Seven pairs in 14 evenly spaced levels, with constant pairing

A grain has 14 twofold levels at ε₁, …, ε₁₄ = 0, 1, …, 13. With b_i† creating a pair in level i and n_i = b_i†b_i = 0 or 1, H = Σ 2ε_i n_i − Σ G_ij b_i†b_j, where G_ij = 0.3 for all i and j. Bound the lowest energy E of 14 electrons that are all paired (3,432 states).

After allowing for any numerical error, bounds are rounded outwards (lower ones down, upper ones up). Gaps come from the printed numbers.

The best single filling of seven levels gives E ≤ 42 − 2.1 = 39.9. Second-order perturbation theory lowers that by 0.3²/2 + 0.3²/4 + 0.3²/4 + 0.3²/6 + … (49 terms) ≈ 0.415, to 39.485, which the bounds below show to be over E. ⟨H⟩ is linear in the positive matrix P_ij = ⟨b_i†b_j⟩ of trace 7, and a single pair's energies are ≥ −0.53, 1.60, 3.64, 5.66, …, so E ≥ 7·(−0.53) = −3.71. Yang's cap of 7·8/14 = 4 on P's eigenvalues gives E ≥ 4·(−0.53) + 3·1.60 ≥ 2.68.

Projected BCS gives E ≤ 39.251 and diagonalization gives E ≤ 39.216, a gain of 0.684 on the single filling, and gaps are shares of that. Minimizing ⟨H⟩ under more and more conditions that every state obeys (⪰ 0 marks a Gram matrix) gives lower bounds:
(1) P ⪰ 0, ⟨n_i⟩ ≤ 1 and Σ⟨n_i⟩ = 7 (105 moments, 40 ms): E ≥ 23.149, gap 2349%. This optimum has |P(1,2)| = 1.00, above √((1 − ⟨n₁⟩)(1 − ⟨n₂⟩)) = √((1 − 1.00)(1 − 1.00)), which (2) forbids.
(2) Holes, ⟨b_i b_j†⟩ ⪰ 0 (105 moments, 40 ms): E ≥ 39.166, gap 7.3%.
(3) Positive density matrices for all 91 sets of two levels (196 moments, 0.3 s): E ≥ 39.166, no gain to these digits.
(4) ⟨n_i n_j⟩ ⪰ 0 and Σ_j ⟨n_i n_j⟩ = 7⟨n_i⟩ (196 moments, 0.3 s): E ≥ 39.190, gap 3.8%.
(5) The 28 matrices ⟨m b_i†b_j + (1 − m) b_j b_i†⟩ ⪰ 0, with m = n_k or 1 − n_k and i, j ≠ k (196 moments, 0.4 s): E ≥ 39.190, no gain to these digits.
(6) Both halves of (5) separately, with Σ_(k≠i,j) ⟨n_k b_i†b_j⟩ = 6 P_ij for i ≠ j (1,288 moments, 2 s): E ≥ 39.198, gap 2.6%.
At (5), dropping (2) gives 39.163, (3) gives 39.166 and (4) gives 39.171.

Some of the moments at some of these optima (uncertified), beside the trial states':
optimum | (1) | (2) | (4) | (6) | projected BCS | diagonalization
⟨n₁⟩ | 1.00 | 0.99 | 1.00 | 1.00 | 1.00 | 1.00
⟨n₄⟩ | 1.00 | 0.99 | 0.99 | 0.99 | 0.99 | 0.99
⟨n₅⟩ | 1.00 | 0.98 | 0.98 | 0.98 | 0.98 | 0.98
⟨n₆⟩ | 1.00 | 0.95 | 0.96 | 0.96 | 0.97 | 0.97
⟨n₇⟩ | 0.49 | 0.88 | 0.90 | 0.90 | 0.93 | 0.91
⟨n₈⟩ | 0.20 | 0.12 | 0.10 | 0.10 | 0.07 | 0.09
⟨n₉⟩ | 0.11 | 0.05 | 0.04 | 0.04 | 0.03 | 0.03
⟨n₁₀⟩ | 0.07 | 0.02 | 0.02 | 0.02 | 0.02 | 0.02
⟨n₁₁⟩ | 0.05 | 0.01 | 0.01 | 0.01 | 0.01 | 0.01
⟨n₁₄⟩ | 0.02 | 0.01 | 0.005 | 0.005 | 0.004 | 0.004
P(7,1) | 0.70 | 0.02 | 0.02 | 0.02 | 0.02 | 0.02
P(7,6) | 0.70 | 0.07 | 0.06 | 0.06 | 0.05 | 0.05
P(7,8) | 0.31 | 0.27 | 0.25 | 0.24 | 0.18 | 0.23
P(7,9) | 0.23 | 0.16 | 0.13 | 0.13 | 0.12 | 0.13
P(7,14) | 0.10 | 0.04 | 0.04 | 0.04 | 0.04 | 0.04
P's top eigenvalue | 7.00 | 1.30 | 1.25 | 1.24 | 1.21 | 1.22

In all, E is 39.198 to 39.216, with the lower bound from step (6), whose own certificate isn't printed. Other sectors are bounded by separate runs of step (6) and of the trial states. A single electron added to level 8 blocks it and brings ε = 7, for an energy of 46.474 to 46.480, while 7 pairs have 39.198 to 39.216 and 8 have 52.910 to 52.928. The first minus the mean of the other two, an odd–even difference, is 0.402 to 0.426, so an unpaired electron in this level costs energy.